Magnetization steps of spins 1/2 on a sawtooth ring of 11 triangles

All 22 sites have spin s = 1/2. H = Σ J Sᵢ·Sⱼ over 33 bonds:
J = 3 on the path 1–2–…–22, 1–22
J = 1 on 1–3, 1–21, 3–5, 5–7, 7–9, 9–11, 11–13, 13–15, 15–17, 17–19, 19–21
Bound the lowest energy E(S) of each total spin. With M the total Sᶻ, which M are provably the ground state's in H − hM?

Bounds on E(S) are rounded outwards (lower ones down, upper ones up). Gaps, steps and percentages come from the printed numbers.

The polarized state has E(11) = 22×0.75 + 11×0.25 = 19.25. A magnon Σ uᵢS⁻ᵢ lowers this by ε if εuᵢ = Σⱼ J sⱼ(uᵢ − uⱼ). Here Σⱼ J sⱼ is 4 on {1,3,5,7,9,11,13,15,17,19,21} and 3 on {2,4,6,8,10,12,14,16,18,20,22}. The largest ε is 6. Magnons are bosons whose hard cores and SᶻSᶻ repulsion (J > 0) only raise the energy, so E(11 − k) ≥ 19.25 − 6k, and ε is the saturation field. A mode with this ε has u = 1 on {1,3,5,7,9,11,13,15,17,19,21} and −1 on {2,4,6,8,10,12,14,16,18,20,22}.

For S = 3, split H − 4M into solvable pieces and their symmetry images, whose minima add up to a lower bound. S(A) sums the spins on the sites A, and a ⊗ b → c gives the sizes of two spins and of their sum. M′ is a piece's own M:
  2 S₁·S₂ − 2M′ is least at 1/2 ⊗ 1/2 → 0: 2×(−0.75) − 2×0 = −1.5 [22 images]
  0.5 S(1,2,3)² is least at spin 1/2: 0.5×0.75 = 0.375 [11 images]
Bonds in several pieces get their full J: 2 + 1 = 3 on 1–2 (and bonds equivalent by symmetry). The pieces' fields total 2×2 = 4 on every site. Subtract the squares' s(s+1) terms, 12.375. The sum is −22×1.5 + 11×0.375 − 12.375 = −41.25, so at M = S, E(S) ≥ −41.25 + 4S.

A moment bound minimizes ⟨H⟩ requiring only ⟨O†O⟩ ≥ 0 for spin polynomials O of a given degree (at degree 3, scalars and vectors on connected sites), and that S² acts as S(S+1) in the moments used. From degree 2 it also uses two facts about a sector's lowest state: ⟨[H, Sᵢ·Sⱼ×Sₖ]⟩ = 0, and ⟨[O, [H, O]]⟩ ≥ 0 for O = Σ c Sᵢ·Sⱼ. At S = 3 the sizes are 16 (<0.1 s), 1086 (9 s) and 1872 (14 s) moments. Certified bounds on E(S), with the pieces retuned for each S:
S | multiplets | magnons ≥ | pieces ≥ | degree 1 ≥ | degree 2 ≥ | degree 3 ≥ | trial ≤
10 | 21 | 13.250 | 12.750 | −11.251 | 12.864 | 13.208 | 13.250
9 | 209 | 7.250 | 6.250 | −16.705 | 6.358 | 7.095 | 7.276
8 | 1309 | 1.250 | −0.250 | −21.614 | 0.228 | 1.146 | 1.370
7 | 5775 | −4.750 | −6.750 | −25.978 | −5.608 | −4.659 | −4.401
6 | 19,019 | −10.750 | −13.250 | −29.796 | −11.095 | −10.230 | −9.920
5 | 48,279 | −16.750 | −19.750 | −33.069 | −16.121 | −15.321 | −14.942
4 | 95,931 | −22.750 | −25.250 | −35.796 | −20.395 | −19.615 | −19.247
3 | 149,226 | −28.750 | −29.250 | −37.978 | −23.630 | −23.049 | −22.742
2 | 177,650 | −34.750 | −30.250 | −39.614 | −25.860 | −25.550 | −25.314
1 | 149,226 | −40.750 | −30.250 | −40.705 | −27.074 | −26.982 | −26.886
0 | 58,786 | −46.750 | −30.250 | −41.251 | −27.422 | −27.419 | −27.417

Relative to the spectrum's width, about 19.25 + 27.417 = 46.667, the worst gaps to the trial energies are 41% for magnons (at S = 0), 14% for pieces (at S = 3), 53% for degree 1 (at S = 10), 2.6% for degree 2 (at S = 7) and 0.81% for degree 3 (at S = 5).

M = S is lowest wherever its trial energy − hS is below the lower bound − hS′ of every other spin S′. That proves these steps below saturation:
  M = 0 between h = 0 and −26.982 + 27.417 = 0.435
  M = 1 between h = −26.886 + 27.419 = 0.533 and −25.55 + 26.886 = 1.336
  M = 2 between h = −25.314 + 26.982 = 1.668 and −23.049 + 25.314 = 2.265
  M = 3 between h = −22.742 + 25.55 = 2.808 and −19.615 + 22.742 = 3.127
  M = 4 between h = −19.247 + 23.049 = 3.802 and −15.321 + 19.247 = 3.926
  M = 5 between h = −14.942 + 19.615 = 4.673 and −10.23 + 14.942 = 4.712
The widest of these, at 1/11 of the full M, spans 13% of the saturation field. The table leaves M = 6, 7, 8, 9 and 10 undecided.